Barta's bound for the XXZ model on a wheel of 8 with spokes to alternate sites

For 9 spins 1/2, H = Σ (SᵢˣSⱼˣ + SᵢʸSⱼʸ + 0.5 SᵢᶻSⱼᶻ) over 12 bonds: 1–2, 1–8, 1–9, 2–3, 3–4, 3–9, 4–5, 5–6, 5–9, 6–7, 7–8, 7–9. Bound the lowest energy E with total Sᶻ = 1/2, and the step from E to the lowest energy with Sᶻ = 3/2.

Bounds are rounded outwards (lower ones down, upper ones up) unless marked “about”. Errors and the step's range come from the printed bounds.

Rotating the sublattice {1,3,5,7} by π about z (Marshall) makes every exchange element −1/2, so E ≥ min Hψ/ψ for any ψ > 0 on the 126 configurations with 4 spins down. If a counts antiparallel bonds, ψ = 1 has Hψ/ψ = 1.5 − 0.75a. As a is at most 12 and averages 12×2×4×5/(9×8) = 20/3, −7.5 ≤ E ≤ −3.500.

Take ψ = tᵃ with t = 1.21. Exchanging an antiparallel bond's spins adds −½t^(the change in a) to the diagonal energy. The worst configuration at each a:
a | configurations | down spins of the worst | Hψ/ψ
12 | 1 | {1,3,5,7} | −1.5 − ½(8t⁻³ + 4t⁻⁵) ≥ −4.529
10 | 4 | {2,4,6,9} | −1 − ½(2t⁻¹ + 6t⁻³ + 2t⁻⁵) ≥ −3.906
9 | 12 | {1,4,6,9} | −0.75 − ½(2t + 4t⁻¹ + 3t⁻³) ≥ −4.460
8 | 13 | {1,3,6,9} | −0.5 − ½(4t + 4t⁻¹) ≥ −4.573
7 | 36 | {1,3,5,9} | −0.25 − ½(t⁵ + 2t + 4t⁻¹) ≥ −4.410
6 | 36 | {1,2,5,6} | −½(2t³ + 4t) ≥ −4.192
5 | 12 | {2,3,4,6} | 0.25 − ½(t⁵ + t³ + 2t + t⁻¹) ≥ −3.556
4 | 12 | {1,2,3,9} | 0.5 − ½(4t³) ≥ −3.044
So E ≥ −4.573. Raising t worsens the row a = 8, and lowering it a = 12. Numerically, those values of a hold 18% and 11% of the true state's weight.

For comparison, a star of d bonds with Sᶻ = m has its lowest level at −Δ/4 − ½√((d+1)²/4 + (Δ² − 1)m²) if |m| ≤ (d − 1)/2, where Δ = 0.5 is the zz coupling. Its polarized states, at Δd/4, lie higher. H is the sum of the stars of 3 bonds around {1,3,5,7}, with the minima −0.125 − 4/4, so E ≥ −4×1.125 = −4.5.

The eigenvector certifies −4.08126 ≤ E ≤ −4.08125. Barta's and Rayleigh's bounds, each optimized, with parameters counted after symmetry and errors relative to that upper end:
  tᵃ (1 parameter): −4.570 (12%) and −3.993 (2.2%)
  a factor per bond and site (4 parameters): −4.387 (7.5%) and −4.039 (1.0%)
  + pairs at distance 2 (7 parameters): −4.204 (3.0%) and −4.069 (0.30%)
  + all pairs (7 parameters): −4.204 (3.0%) and −4.069 (0.30%)
Rayleigh's best t is about 1.279, and at its unrounded value Barta's bound is about −4.8.

With 3 spins down, such functions give [−3.564, −3.4458]. So by them alone the step lies between −3.564 + 4.069 = 0.505 and −3.4458 + 4.204 = 0.7582. That sector's eigenvector certifies [−3.44867, −3.44866], and the two eigenvectors narrow the difference to [0.63258, 0.6326].